Proving Temple's hypothesis for ¹Σ⁺, ³Σ⁺ and ³Π in CHeH⁷⁺ (line with spacings R and 3R/2, R = 0.8 bohr)

Two electrons move in the continuum around fixed nuclei: H, C and He lie on a line in that order, with spacings R and 3R/2, where R = 0.8. In atomic units Ĥ = h₁ + h₂ + 1/r₁₂, with h = −∇²/2 − 1/r_H − 6/r_C − 2/r_He. Energies omit the nuclear repulsion, 6/0.8 + 12/1.2 + 2/2 = 18.5. The point group is C∞v, of whose rotations about the z axis only multiples of 45° are used to sort the states. In each of the sectors ¹Σ⁺ (totally symmetric), ³Σ⁺ and ³Π (transforming like x), the levels are E₀ ≤ E₁ ≤ …, with each multiplet counted once. How much repulsion must a bound on E₁ keep for Temple's inequality to bound E₀?

Bounds are rounded outwards (lower ones and ρ down, upper ones up). Gaps and widths come from the printed numbers, and the gaps are rounded up.

For a normalized ψ of K symmetrized correlated Gaussians, λ = ⟨Ĥ⟩ is an upper bound and r = (Ĥ − λ)ψ is the residual. If λ < ρ ≤ E₁, then (Ĥ − E₀)(Ĥ − ρ) ≥ 0, which gives Temple's E₀ ≥ λ − ‖r‖²/(ρ − λ). Even with half its kinetic energy, h is certified to stay above −42. So with T the electrons' kinetic energy and any s > 0, Ĥ + c ≥ (T + s)/2 for c = 84 + s/2. Dividing the product by Ĥ + c discounts the residual's short wavelengths, and gives the weighted bound E₀ ≥ λ − μ(ρ + c)/(ρ − λ) for a certified μ ≥ 2⟨r|(T + s)⁻¹|r⟩. Both norms are rounded up far enough to cover the rounding of λ.

The states of h below −2 are counted by the eigenvalues above 1 of its Birman–Schwinger kernel. Expanding that in 1950 Sturmians, with a bound on the rest, shows that eigenvalue number 31 is at most 0.952, so there are only 30: 10×σ + 6×π + 3×δ + φ. Gaussian orbitals |i⟩ approximate those, and 6×σ + 3×π + δ more, marked °, allow for correlation. Bounds on their residuals prove h ≥ Σ eᵢ|i⟩⟨i| − 2(1 − P), where P projects on all 44. These are the main ones used below, with their radius about the centre of charge, their mean inverse distance from each kind of centre (which shows where they sit) and their e:

orbital | √⟨r²⟩ | ⟨1/r_H⟩ | ⟨1/r_C⟩ | ⟨1/r_He⟩ | e
1σ | 0.339 | 1.25 | 6.00 | 0.83 | −20.923
2σ | 0.885 | 0.89 | 1.37 | 1.70 | −8.164
3σ | 1.03 | 1.75 | 1.62 | 0.72 | −7.324
1π | 0.852 | 1.00 | 1.60 | 0.78 | −7.004
4σ | 1.2 | 0.75 | 1.16 | 1.62 | −5.324
2π | 1.4 | 0.74 | 0.85 | 0.88 | −4.229
5σ | 1.6 | 0.81 | 0.86 | 0.76 | −4.021
3π | 1.8 | 0.67 | 0.81 | 0.52 | −3.581
6σ | 2.0 | 0.82 | 0.82 | 0.44 | −3.547
4π | 2.0 | 0.59 | 0.58 | 0.63 | −2.640
5π | 2.7 | 0.45 | 0.50 | 0.51 | −2.404
9σ | 2.9 | 0.46 | 0.49 | 0.45 | −2.314
10σ | 3.4 | 0.49 | 0.49 | 0.30 | −2.103
7π° | 1.8 | 0.89 | 1.15 | 0.64 | −0.760
8π° | 1.4 | 0.99 | 1.63 | 0.81 | −0.278
14σ° | 1.7 | 1.05 | 1.75 | 0.74 | −0.156
16σ° | 0.55 | 1.27 | 8.87 | 0.91 | 12.108

Without repulsion a configuration has its bare energy, the sum of its e. A state with an electron outside P is only known to lie above −20.923 − 2 = −22.923, a ceiling on every bound from these orbitals. Bazley's projection restores part of the repulsion: by Cauchy–Schwarz, 1/r₁₂ is at least the operator that is (Q r₁₂ Q)⁻¹ on a set Q of configurations and 0 elsewhere, so that replacement lowers every level. A bound is set either by an eigenvalue of the matrix inside Q or by something left outside. Q starts from the lowest two configurations. Each later step adds the lowest one outside if that holds the bound down, and otherwise the one that gains most at that step. The first few give a certificate: with their bare energies D on a diagonal and a rounded matrix M ≥ Q r₁₂ Q, completing squares in D + M⁻¹ − x leaves as many negative ones as there are eigenvalues below x. That is done with the exact M⁻¹ and shown rounded, without terms under 0.0005, and rounding M and x can leave it a little below the table's row for the same configurations. The conclusions use each table's last row, and not these short certificates. Each table also shows how far below λ the two bounds on E₀ fall with that ρ, rounded up.

¹Σ⁺ has 16·17/2 (σ⊗σ) + 9·10/2 (π⊗π) + 4·5/2 (δ⊗δ) + 1·2/2 (φ⊗φ) = 192 configurations. With K = 128 (15 s), λ = −38.2427634, ‖r‖² = 6.36, s = 20, c = 94 and μ = 3.83×10⁻⁶.

added to Q | its bare energy | ρ set by | ρ | ρ − λ | Temple gap | weighted gap
nothing |  | 1σ 2σ | −29.087 | 9.1557634 | 0.695 | 0.0000272
(1σ)² | −20.923 − 20.923 = −41.846 | 1σ 2σ | −29.087 | 9.1557634 | 0.695 | 0.0000272
1σ 2σ | −20.923 − 8.164 = −29.087 | 1σ 3σ | −28.247 | 9.9957634 | 0.637 | 0.0000252
1σ 3σ | −20.923 − 7.324 = −28.247 | Q's matrix | −28.010 | 10.2327634 | 0.622 | 0.0000247
1σ 4σ | −20.923 − 5.324 = −26.247 | Q's matrix | −27.972 | 10.2707634 | 0.620 | 0.0000247
1σ 5σ | −20.923 − 4.021 = −24.944 | Q's matrix | −27.940 | 10.3027634 | 0.618 | 0.0000246
1σ 9σ | −20.923 − 2.314 = −23.237 | Q's matrix | −27.932 | 10.3107634 | 0.617 | 0.0000246
all 192 |  | Q's matrix | −27.836 | 10.4067634 | 0.612 | 0.0000244

Dropping the repulsion already gives ρ > λ. For the first three, with x = −28.012:

rows of M | rows of M⁻¹, to four decimals | diagonal of D + M⁻¹ − x
0.366  −0.038  0.098 | 2.8193  0.0819  −0.2935 | −11.0147
−0.038  0.932  −0.105 | 0.0819  1.0894  0.1166 | 0.0144
0.098  −0.105  0.912 | −0.2935  0.1166  1.1415 | 0.9065

The quadratic form is about −11.015(v₁ − 0.007v₂ + 0.027v₃)² + 0.914(v₃ + 0.125v₂)² + 0.0007v₂². Outside Q nothing is below 1σ 4σ at −26.247, so E₁ ≥ −28.012, against the table's −28.010.

³Σ⁺ has 16·15/2 (σ⊗σ) + 9·8/2 (π⊗π) + 4·3/2 (δ⊗δ) = 162 configurations. With K = 256 (54 s), λ = −27.91475, ‖r‖² = 5.12, s = 20, c = 94 and μ = 1.43×10⁻⁵.

added to Q | its bare energy | ρ set by | ρ | ρ − λ | Temple gap | weighted gap
nothing |  | 1σ 3σ | −28.247 | −0.33225 | no bound | no bound
1σ 2σ | −20.923 − 8.164 = −29.087 | Q's matrix | −28.051 | −0.13625 | no bound | no bound
1σ 3σ | −20.923 − 7.324 = −28.247 | Q's matrix | −27.159 | 0.75575 | 6.78 | 0.00127
1σ 6σ | −20.923 − 3.547 = −24.470 | Q's matrix | −27.125 | 0.78975 | 6.49 | 0.00122
1σ 14σ° | −20.923 − 0.156 = −21.079 | Q's matrix | −27.111 | 0.80375 | 6.38 | 0.00120
1σ 10σ | −20.923 − 2.103 = −23.026 | Q's matrix | −27.090 | 0.82475 | 6.21 | 0.00117
1σ 16σ° | −20.923 + 12.108 = −8.815 | Q's matrix | −27.082 | 0.83275 | 6.15 | 0.00115
all 162 |  | Q's matrix | −27.024 | 0.89075 | 5.75 | 0.00108

In this order it takes two configurations to lift ρ above λ. For the first three, with x = −27.127:

rows of M | rows of M⁻¹, to four decimals | diagonal of D + M⁻¹ − x
0.966  −0.089  −0.011 | 1.0451  0.1046  0.0204 | −0.9149
−0.089  0.938  −0.249 | 0.1046  1.1164  0.1519 | −0.0036
−0.011  −0.249  1.837 | 0.0204  0.1519  0.5651 | 3.2221

The quadratic form is about 3.222(v₃ + 0.006v₁ + 0.047v₂)² − 0.915(v₁ − 0.113v₂)² + 0.0009v₂². Outside Q nothing is below 1σ 4σ at −26.247, so E₁ ≥ −27.127, against the table's −27.125.

³Π has 16·9 (σ⊗π) + 9·4 (π⊗δ) + 4·1 (δ⊗φ) = 184 configurations. With K = 256 (83 s), λ = −26.554113, ‖r‖² = 5.80, s = 20, c = 94 and μ = 1.97×10⁻⁵. This ψ also reaches ³Φ, which Bazley's bound puts above −22.923.

added to Q | its bare energy | ρ set by | ρ | ρ − λ | Temple gap | weighted gap
nothing |  | 1σ 2π | −25.152 | 1.402113 | 4.14 | 0.000968
1σ 1π | −20.923 − 7.004 = −27.927 | 1σ 2π | −25.152 | 1.402113 | 4.14 | 0.000968
1σ 2π | −20.923 − 4.229 = −25.152 | 1σ 3π | −24.504 | 2.050113 | 2.83 | 0.000668
1σ 3π | −20.923 − 3.581 = −24.504 | Q's matrix | −24.428 | 2.126113 | 2.73 | 0.000645
1σ 5π | −20.923 − 2.404 = −23.327 | Q's matrix | −24.404 | 2.150113 | 2.70 | 0.000638
1σ 8π° | −20.923 − 0.278 = −21.201 | Q's matrix | −24.386 | 2.168113 | 2.68 | 0.000633
1σ 7π° | −20.923 − 0.760 = −21.683 | Q's matrix | −24.377 | 2.177113 | 2.67 | 0.000630
all 184 |  | Q's matrix | −24.358 | 2.196113 | 2.65 | 0.000625

Dropping the repulsion already gives ρ > λ. For the first three, with x = −24.429:

rows of M | rows of M⁻¹, to four decimals | diagonal of D + M⁻¹ − x
0.841  −0.089  −0.240 | 1.2452  0.0691  0.1710 | −2.2528
−0.089  1.395  0.084 | 0.0691  0.7228  −0.0257 | −0.0002
−0.240  0.084  1.714 | 0.1710  −0.0257  0.6086 | 0.5336

The quadratic form is about −2.253(v₁ − 0.031v₂ − 0.076v₃)² + 0.547(v₃ − 0.037v₂)² + 0.0012v₂². Outside Q nothing is below 1σ 4π at −23.563, so E₁ ≥ −24.429, against the table's −24.428.

Below, E₀ is enclosed by λ and the smallest gap. Separate Ritz calculations bound E₁ from above. The width of E₀'s enclosure is given relative to the ionization energy (the ion's ground energy, from a separate trial function, less this level's upper bound: −20.918 + 38.242 = 17.324 for ¹Σ⁺, −20.918 + 27.914 = 6.996 for ³Σ⁺, −20.918 + 26.554 = 5.636 for ³Π).

sector | leading configurations of E₀ → E₁ (uncertified) | E₀ | width | E₁ | E₁ − E₀
¹Σ⁺ | (1σ)² (99%) → 1σ 2σ (95%) | [−38.2427878, −38.2427634] | 0.00014% | [−27.836, −27.799] | [10.406, 10.444]
³Σ⁺ | 1σ 2σ (96%) → 1σ 3σ (97%) | [−27.91583, −27.91475] | 0.015% | [−27.024, −27.003] | [0.890, 0.913]
³Π | 1σ 1π (98%) → 1σ 2π (98%) | [−26.554738, −26.554113] | 0.011% | [−24.358, −24.335] | [2.196, 2.220]

The second Ritz value of ψ's Gaussians, −27.572 in ¹Σ⁺ and −24.328 in ³Π, is above E₁ and would be a false ρ. The lowest triplet is ³Σ⁺, as the same methods give ³Π ≥ −26.554738, ³Δ ≥ −23.948 and at least −22.923 in every other sector.